A relativistic kinetic energy with a cubic potential on the line

(a) A particle on the line has H = √(p² + M²) + V with M = 0 and V = |x|³/4 + x²/4 + |x|/2 (ħ = c = 1). Enclose its lowest energy E₀ among odd states.
(b) As in (a), with V = |x|³/4 + x²/4 + 4|x|.
(c) As in (a), with V = |x|³/4 + x²/4 + 9|x|.

Bounds are rounded outwards (lower ones down, upper ones up), and Kato's constant is rounded down. Gaps and percentages come from the rounded numbers as printed.

(a) Writing ψ = xf(|x|) makes f a radial function in 3 dimensions, on which |p| acts as it does there. As e^(−t|p|) preserves positivity, Barta's |p| ≥ (|p|φ)/φ holds for φ > 0. On the Poisson kernel b(b² + x²)^(−2), and on its integral over b, |p| acts as −∂/∂b. Take x > 0, since all terms are even.

Kato's inequality has the constant 2/π > 5/8 here, so |p| ≥ (5/8)/x. With U = V + (5/8)/x,
  x(U − 23/16) = x⁴/4 + x³/4 + x²/2 − 23x/16 + 5/8 = (x − 3/4)²(x²/4 + 5x/8 + 679/832) + (25/52)(x − 47/80)² ≥ 0
so E₀ ≥ 23/16 > 1.437.

φ = (1 + x²)^(−1) gives |p| ≥ 2/(1 + x²). With U = V + 2/(1 + x²),
  (x² + 1)(U − 15/8) = x⁵/4 + x⁴/4 + 3x³/4 − 13x²/8 + x/2 + 1/8 = (x − 3/4)²(x³/4 + 5x²/8 + 40x/27 + 2/9) + 113x³/1728 + 3x²/128 ≥ 0
so E₀ ≥ 15/8 = 1.875.

φ = (16/9 + x²)^(−2) gives |p| ≥ (4 − 3x²/4)/(16/9 + x²). With U = V + (4 − 3x²/4)/(16/9 + x²),
  (9x² + 16)(U − 17/8) = 9x⁵/4 + 9x⁴/4 + 17x³/2 − 175x²/8 + 8x + 2 = x(x − 5/6)²(9x²/4 + 6x + 271/16) + (35/16)(x − 7/8)² + 19x/288 + 333/1024 ≥ 0
so E₀ ≥ 17/8 = 2.125.

Upper bound. The state f = e^(−a²x²/2) has ⟨H⟩ = 2a/√π + 1/(√π·a³) + 3/(8a²) + 1/(√π·a). That is least near a = 1.35, and a = 4/3 gives E₀ ≤ 8/(3√π) + 27/(64√π) + 27/128 + 3/(4√π) < 2.377.

So 2.125 ≤ E₀ ≤ 2.377, a gap of 11% of the height above M + min V (2.37). Numerically (uncertified) E₀ ≈ 2.3722. On the same scale the lower bounds 1.437, 1.875 and 2.125 miss it by 39%, 21% and 10%, and the upper by 0.20%.

(b) Kato's inequality has the constant 2/π > 5/8 here, so |p| ≥ (5/8)/x. With U = V + (5/8)/x,
  x(U − 25/8) = x⁴/4 + x³/4 + 4x² − 25x/8 + 5/8 = (125/32)(x − 2/5)² + x⁴/4 + x³/4 + 3x²/32 ≥ 0
so E₀ ≥ 25/8 > 3.12.

φ = (4/25 + x²)^(−1) gives |p| ≥ (4/5)/(4/25 + x²). With U = V + (4/5)/(4/25 + x²),
  (25x² + 4)(U − 4) = 25x⁵/4 + 25x⁴/4 + 101x³ − 99x² + 16x + 4 = x(x − 1/2)²(25x²/4 + 25x/2 + 1791/16) + (157/16)(x − 5/8)² + 9x/32 + 171/1024 ≥ 0
so E₀ ≥ 4.

Upper bound. The state f = e^(−a²x²/2) has ⟨H⟩ = 2a/√π + 1/(√π·a³) + 3/(8a²) + 8/(√π·a). That is least near a = 2.15, and a = 2 gives E₀ ≤ 4/√π + 1/(8√π) + 3/32 + 4/√π = 3/32 + 65/(8√π) < 4.68.

So 4.00 ≤ E₀ ≤ 4.68, a gap of 15% of the height above M + min V (4.62). Numerically (uncertified) E₀ ≈ 4.624. On the same scale the lower bounds 3.12 and 4.00 miss it by 33% and 14%, and the upper by 1.2%.

(c) Kato's inequality has the constant 2/π > 5/8 here, so |p| ≥ (5/8)/x. With U = V + (5/8)/x,
  x(U − 14/3) = x⁴/4 + x³/4 + 9x² − 14x/3 + 5/8 = (392/45)(x − 15/56)² + x⁴/4 + x³/4 + 13x²/45 ≥ 0
so E₀ ≥ 14/3 > 4.66.

φ = (1/9 + x²)^(−1) gives |p| ≥ (2/3)/(1/9 + x²). With U = V + (2/3)/(1/9 + x²),
  (9x² + 1)(U − 6) = 9x⁵/4 + 9x⁴/4 + 325x³/4 − 215x²/4 + 9x = x(x − 1/3)²(9x²/4 + 9x/4 + 81) + 3x⁴/2 + 3x³/2 ≥ 0
so E₀ ≥ 6.

Upper bound. The state f = e^(−a²x²/2) has ⟨H⟩ = 2a/√π + 1/(√π·a³) + 3/(8a²) + 18/(√π·a). That is least near a = 3.06, and a = 3 gives E₀ ≤ 6/√π + 1/(27√π) + 1/24 + 6/√π < 6.84.

So 6.00 ≤ E₀ ≤ 6.84, a gap of 12% of the height above M + min V (6.76). Numerically (uncertified) E₀ ≈ 6.762. On the same scale the lower bounds 4.66 and 6.00 miss it by 31% and 11%, and the upper by 1.2%.